Rydberg blockade on a 12-site patch of the maple-leaf lattice, at detuning Δ = 6

12 atoms sit on a triangular grid of spacing 1 (dots are empty):
 1   2   .   .
   3   4   5   6
 .   7   8   9
   .   .  10  11
 .   .   .  12
A radius of 1.3 blockades 21 pairs: 1–2, 1–3, 2–3, 2–4, 3–4, 3–7, 4–5, 4–7, 4–8, 5–6, 5–8, 5–9, 6–9, 7–8, 8–9, 8–10, 9–10, 9–11, 10–11, 10–12, 11–12. No such pair may be doubly excited. In units of half the Rabi frequency, H = −Σ σˣᵢ − Δk on the allowed configurations, where k counts excited atoms and Δ = 6. Bound the lowest energy E₀.

Bounds, including those on Hψ/ψ, ⟨k⟩ and the cliques' levels, are rounded outwards (lower ones down, upper ones up). Widths come from the printed bounds.

Keeping the blockade only inside the cliques {1,2,3}, {4,7,8}, {5,6,9}, {10,11,12} enlarges the space, which can only lower the energy. Each clique is then a superatom whose drive grows as √size, with lowest level −(6 + √(36 + 4×3))/2 > −6.465, so E₀ ≥ −4×6.465 = −25.86.

Off-diagonal elements are ≤ 0, so E₀ ≥ min Hψ/ψ for any ψ > 0 (Barta). The N(k) configurations with k excitations leave at most F(k) atoms free to be excited. Take ψ = 2.1ᵏ. Then Hψ/ψ (last column) is lowest for an excited set that leaves the most free:
k | N | such a set | its free atoms | F | −k/2.1 − 6k − 2.1F ≥
0 | 1 | {} | {1…12} | 12 | −25.2
1 | 12 | {1} | {4…12} | 9 | −25.38
2 | 45 | {1,6} | {4,7,8,10,11,12} | 6 | −25.56
3 | 60 | {1,4,6} | {10,11,12} | 3 | −25.73
4 | 24 | {1,4,6,10} | {} | 0 | −25.91
So this ψ gives E₀ ≥ −25.91. From above, ψ = 3.7ᵏ weights the rows by N×13.69ᵏ ≈ 1, 164, 8434, 153,944, 842,995. The unrounded weights give ⟨k⟩ ≥ 3.829, so E₀ ≤ −(6 + 2/3.7)⟨k⟩ ≤ −25.04.

Now let ψ be any function of k. Barta gives E₀ ≥ −25.86 if every ratio r(k) = ψ(k+1)/ψ(k) has F(k)r(k) ≤ 25.86 − 6k − k/r(k−1). Rounding each down:
  r(0) = 25.86/12 → 2.155
  r(1) = (25.86 − 6 − 1/2.155)/9 → 2.155
  r(2) = (25.86 − 12 − 2/2.155)/6 → 2.155
  r(3) = (25.86 − 18 − 3/2.155)/3 → 2.155
and finally 25.86 − 24 − 4/2.155 ≈ 0.0039 ≥ 0. This is a tridiagonal eigenproblem with squared off-diagonals (k+1)F(k) = 12, 18, 18, 12. Rayleigh's upper bound replaces F(k) by its mean (k+1)N(k+1)/N(k), giving 12, 2²×45/12 ≈ 15.0, 3²×60/45 ≈ 12.0, 4²×24/60 ≈ 6.40.

Barta's and Rayleigh's bounds, each optimized separately, with parameters counted after symmetry and widths relative to the 1.3697 that driving provably gains below −24:
  ψ(k), from the two tridiagonal eigenvalues (4 parameters): [−25.8565, −25.0537], 59%
  a factor per excited atom (12 parameters): [−25.8565, −25.3171], 39%
  × a function of k (15 parameters): [−25.8489, −25.3173], 39%
  × a factor per free atom (24 parameters): [−25.4472, −25.3657], 6.0%
  × pair factors at distance 2 in the blockade graph (39 parameters): [−25.4122, −25.3676], 3.3%
  eigenvector (all 142 configurations): [−25.3698, −25.3697]

Eigenvectors also give E₀ ≥ −24.4231 at Δ = 5.75 and −26.3202 at 6.25. By concavity in Δ, the ground state's ⟨k⟩ lies between 4(25.3697 − 24.4231) = 3.7864 and 4(26.3202 − 25.3697) = 3.802. So a measurement finds one of the 24 maximum independent sets with probability ≥ ⟨k⟩ − 3 ≥ 0.7864 (numerically 0.81).